A one-dimensional cluster A₃B with contact forces

The real line holds three bosons A of mass 1 and a fixed centre B. H = Σpᵢ²/2mᵢ + Σgᵢⱼδ(xᵢ − xⱼ) over six pairs (ħ = 1), where g(AA) = −2 and g(AB) = −3. Is A₃B stable, and where is the bottom E of its spectrum?

Decimal bounds, including those on the margin of stability, are rounded outwards (lower ones down, upper ones up). Percentages come from the printed bounds.

A pair of reduced mass μ has the cusp exp(−κ|x|), with κ = −μg: κ(AA) = 2 × 1/2 = 1 and κ(AB) = 3 × 1 = 3. So A₂ is bound at −½ × 1 × 2 = −1 and AB is bound at −½ × 3 × 3 = −9/2.

Share each particle's kinetic energy equally among its attractive pairs (three for A), which then have reduced masses μ(AA) = 3/2 and μ(AB) = 3. That gives E ≥ −Σμg²/2 = −99/2 = −49.5000.

Barta: E is at least the least Hψ/ψ of any positive ψ. The product ψ of the six cusps cancels every δ, and decays in each gap at the rate a = Σκ of the pairs spanning it. With vᵢ = −∂ᵢ ln ψ/mᵢ, the two orderings up to reflection have
ordering | a | v | Hψ/ψ = −Σ½mv² | probability
AAAB | 5, 8, 9 | −5, −3, −1, 0 | −25/2 − 9/2 − 1/2 = −35/2 | 5/14
AABA | 5, 8, 5 | −5, −3, 0, 5 | −25/2 − 9/2 − 25/2 = −59/2 | 9/14
The least value, in AABA, proves E ≥ −59/2 = −29.5000. The probabilities go as 1/Πa, and averaging gives E ≤ −353/14 ≤ −25.2142.

The v need not be a gradient. Squaring ∂ᵢ + mᵢvᵢ proves E ≥ −max Σ½mv² whenever the separation speeds of two neighbours, before and after their exchange, add up to at least −2g: 4 for AA and 6 for AB. The centre B keeps v = 0. The optimum rounds to this, with v reversed and negated in mirror images.
ordering | v | Σ½mv²
AAAB | −5.81, −3.81, −1.81, 0 | 25.77415
AABA | −5, −3, 0, 4.19 | 25.77805
In AABA, for instance, AA has 2 × 2 = 4, AB has 3 + 3 = 6 with ABAA and BA has 4.19 + 1.81 = 6 with AAAB. Hence E ≥ −25.77805.

For an upper bound, let the rate in a gap depend freely on the two groups that it separates: a = 4.8 for A–A₂B, 9.9 for B–A₃ and 8.1 for A₂–AB.
ordering | probability | v | Σ½mv² | contacts Σga
AAAB | 0.3265 | −4.8, −3.3, −1.8, 0 | 18.59 | −9.6 − 16.2 − 29.7 = −55.5
AABA | 0.6735 | −4.8, −3.3, 0, 4.8 | 28.49 | −9.6 − 24.3 − 14.4 = −48.3
The unrounded entries give E ≤ −25.3986, and sums of 3, 8 and 24 such functions, with identical particles told apart and then symmetrized, give −25.5110, −25.5622 and −25.5841 (1.4 s).

Against E ≤ −25.5841, relative gaps are 93% for shared kinetic energy, 15% for Barta and 0.75% for the unrounded v, whose bound is −25.7771 (10 ms). Uncertified, the optimum's multipliers (and the trial state) give probability 0.732 (0.701) to AABA and 0.268 (0.299) to AAAB, while ⟨δ⟩ is 2.60 (2.55) for AA and 4.00 (3.99) for AB.

The same bound on the fragments gives thresholds of at least −12.7552 for A + A₂B, −11/2 for A₂ + AB and −4 for B + A₃. So A₃B is stable, by at least 12.8289, or about 50% of |E|.